Ranking eight arrangements of LiH₃⁴⁺ at R = 1.5 bohr

Two electrons (three for doublets and quartets) move in the continuum around fixed charges Z = 3, 1, 1 and 1. In atomic units Ĥ is the sum of h = −∇²/2 − ΣZ/r for each electron and the Coulomb energies among the electrons and among the centres. With R = 1.5, the shapes are:
(a) Li, H(2) and H(3) form an equilateral triangle, at a distance R from H(1) at its centre (C2v, in the yz plane)
(b) H(1), H(2) and H(3) form an equilateral triangle, at a distance R from Li at its centre (D3h)
(c) Li, H(1), H(2) and H(3) go round a square of side R (C2v, in the yz plane)
(d) Li, H(1), H(2) and H(3) form a regular tetrahedron of edge R (C3v)
(e) H(1), Li, H(2) and H(3) go round a rhombus of side R, whose angle at H(1) is 60° (C2v, in the yz plane)
(f) Li, H(1), H(2) and H(3) go round a rhombus of side R, whose angle at Li is 60° (C2v, in the yz plane)
(g) H(1), Li, H(2) and H(3) go round a rhombus of side R, whose angle at H(1) is 75° (C2v, in the yz plane)
(h) Li, H(1), H(2) and H(3) go round a rhombus of side R, whose angle at Li is 75° (C2v, in the yz plane)
How are their lowest singlets, triplets, doublets and quartets ordered?

Bounds are rounded outwards (lower ones down, upper ones up). Widths come from the printed bounds.

Each shape's own Coulomb energy, and certified bounds on its lowest one-electron levels, are:

shape | centres' energy | lower bounds on the levels of h
(a) | 2·1/1.5 + 3/1.5 + 1/2.598 + 2·3/2.598 ≈ 6.028 | 1a₁ −5.955, 2a₁ −3.444, 1b₂ −2.647
(b) | 3·3/1.5 + 3·1/2.598 ≈ 7.155 | 1a₁′ −6.503, 1e′ −3.148, 2a₁′ −2.924
(c) | 2·1/1.5 + 2·3/1.5 + 1/2.121 + 3/2.121 ≈ 7.219 | 1a₁ −6.330, 2a₁ −3.613, 1b₂ −3.160
(d) | 3·1/1.5 + 3·3/1.5 = 8 | 1a₁ −6.538, 2a₁ −3.865, 1e −3.128
(e) | 2·1/1.5 + 3·3/1.5 + 1/2.598 ≈ 7.718 | 1a₁ −6.526, 2a₁ −3.638, 1b₂ −3.317
(f) | 3·1/1.5 + 2·3/1.5 + 3/2.598 ≈ 7.155 | 1a₁ −6.249, 2a₁ −3.728, 1b₂ −2.985
(g) | 2·1/1.5 + 2·3/1.5 + 3/1.826 + 1/2.38 ≈ 7.396 | 1a₁ −6.405, 2a₁ −3.614, 1b₂ −3.238
(h) | 2·1/1.5 + 2·3/1.5 + 1/1.826 + 3/2.38 ≈ 7.141 | 1a₁ −6.281, 2a₁ −3.648, 1b₂ −3.077

The electrons' repulsion is positive, so filling those levels gives a lower bound, called bare. Bazley's bound restores part of the repulsion, by the Cauchy–Schwarz inequality 1/r₁₂ ≥ (Q r₁₂ Q)⁻¹ on a set Q of orbital pairs. Correlated Gaussians give the upper bound. If that lies below Bazley's bound ρ on the next level of the same symmetry (or a later one, if several are treated together), their residual, weighted by the inverse kinetic energy, gives a third lower bound (Temple and Lehmann). The lowest singlet has no node and so is totally symmetric, while for other spins the lower bounds are taken over every symmetry and Gaussians are tried in the likeliest. The leading configurations' weights are uncertified. Energies below include the centres' own, unrounded. Each enclosure's width is divided by the difference between the table's highest and lowest upper bounds, and braces group overlapping enclosures.

singlet | lowest found | bare | Bazley | best enclosure | width
(a) | ¹A₁ (1a₁)² 95% | −5.883 | −4.336 | [−4.18773213, −4.18772402] | 0.0010%
(b) | ¹A₁′ (1a₁′)² 96% | −5.852 | −4.265 | [−4.1306431, −4.1306328] | 0.0013%
(c) | ¹A₁ (1a₁)² 96% | −5.442 | −3.895 | [−3.7462519, −3.7462387] | 0.0017%
(d) | ¹A₁ (1a₁)² 95% | −5.076 | −3.542 | [−3.4000263, −3.3999772] | 0.0062%
(e) | ¹A₁ (1a₁)² 96% | −5.334 | −3.781 | [−3.6384188, −3.6384067] | 0.0015%
(f) | ¹A₁ (1a₁)² 95% | −5.344 | −3.799 | [−3.6596040, −3.6595911] | 0.0016%
(g) | ¹A₁ (1a₁)² 96% | −5.414 | −3.864 | [−3.7181568, −3.7181446] | 0.0015%
(h) | ¹A₁ (1a₁)² 95% | −5.421 | −3.881 | [−3.7299433, −3.7299312] | 0.0015%

So (a) < (b) < (c) < (h) < (g) < (f) < (e) < (d), with (a) the lowest of these by at least 0.05708092. Of 28 comparisons with the upper bounds, the bare bounds settle 0, Bazley's 17 and the best 28. Without the centres' energy the order is (d) < (e) < (b) < (g) < (c) < (h) < (f) < (a).

triplet | lowest found | bare | Bazley | best enclosure | width
(a) | ³A₁ 1a₁ 2a₁ 97% | −3.372 | −2.781 | [−2.7675228, −2.7674553] | 0.0063%
(b) | ³E′ 1a₁′ 1e′ 98% | −2.497 | −1.781 | [−1.766769, −1.766493] | 0.026%
(c) | ³A₁ 1a₁ 2a₁ 98% | −2.725 | −2.086 | [−2.068923, −2.068815] | 0.010%
(d) | ³A₁ 1a₁ 2a₁ 99% | −2.403 | −1.706 | [−1.687779, −1.687668] | 0.010%
(e) | ³A₁ 1a₁ 2a₁ 98% | −2.446 | −1.752 | [−1.732190, −1.732070] | 0.011%
(f) | ³A₁ 1a₁ 2a₁ 98% | −2.823 | −2.190 | [−2.1746700, −2.1745973] | 0.0067%
(g) | ³A₁ 1a₁ 2a₁ 98% | −2.623 | −1.965 | [−1.946923, −1.946818] | 0.0097%
(h) | ³A₁ 1a₁ 2a₁ 98% | −2.788 | −2.158 | [−2.1413969, −2.1413040] | 0.0086%

So (a) < (f) < (h) < (c) < (g) < (b) < (e) < (d), with (a) the lowest of these by at least 0.5927853. Of 28 comparisons with the upper bounds, the bare bounds settle 5, Bazley's 28 and the best 28. Without the centres' energy the order is (d) < (e) < (g) < (f) < (c) < (h) < (b) < (a).

doublet | lowest found | bare | Bazley | best enclosure | width
(a) | ²A₁ | −9.327 | −6.612 | [−6.4619, −6.4361] | 4.2%
(b) | ²E′ | −9.000 | −6.024 | [−5.976, −5.867] | 18%
(c) | ²A₁ | −9.055 | −6.230 | [−6.0810, −6.0460] | 5.7%
(e) | ²A₁ | −8.972 | −6.013 | [−5.8405, −5.8252] | 2.5%
(f) | ²A₁ | −9.072 | −6.261 | [−6.1202, −6.0889] | 5.1%
(g) | ²A₁ | −9.028 | −6.154 | [−6.0097, −5.9683] | 6.8%

No doublet was sought for (d) or (h). For the others (a) < (f) < (c) < {(g), (b)} < (e), with (a) the lowest of these by at least 0.3159. Of 15 comparisons with the upper bounds, the bare bounds settle 0, Bazley's 9 and the best 14. Without the centres' energy the order is (e) < (g) < {(c), (f)} < (b) < (a).

quartet | lowest found | bare | Bazley | best enclosure | width
(a) | ⁴B₂ | −6.019 | −4.426 | [−4.426, −4.3961] | 4.3%
(b) | ⁴A₂′ | −5.645 | −3.734 | [−3.7310, −3.7005] | 4.4%
(c) | ⁴B₂ | −5.885 | −4.064 | [−4.0549, −4.0173] | 5.4%
(e) | ⁴B₂ | −5.763 | −3.850 | [−3.8123, −3.8016] | 1.5%
(f) | ⁴B₂ | −5.808 | −3.984 | [−3.984, −3.9437] | 5.8%
(g) | ⁴B₂ | −5.861 | −4.008 | [−3.9976, −3.9609] | 5.3%

No quartet was sought for (d) or (h). For the others (a) < (c) < {(g), (f)} < (e) < (b), with (a) the lowest of these by at least 0.3412. Of 15 comparisons with the upper bounds, the bare bounds settle 0, Bazley's 14 and the best 14. Without the centres' energy the order is (e) < (g) < (c) < (f) < (b) < (a).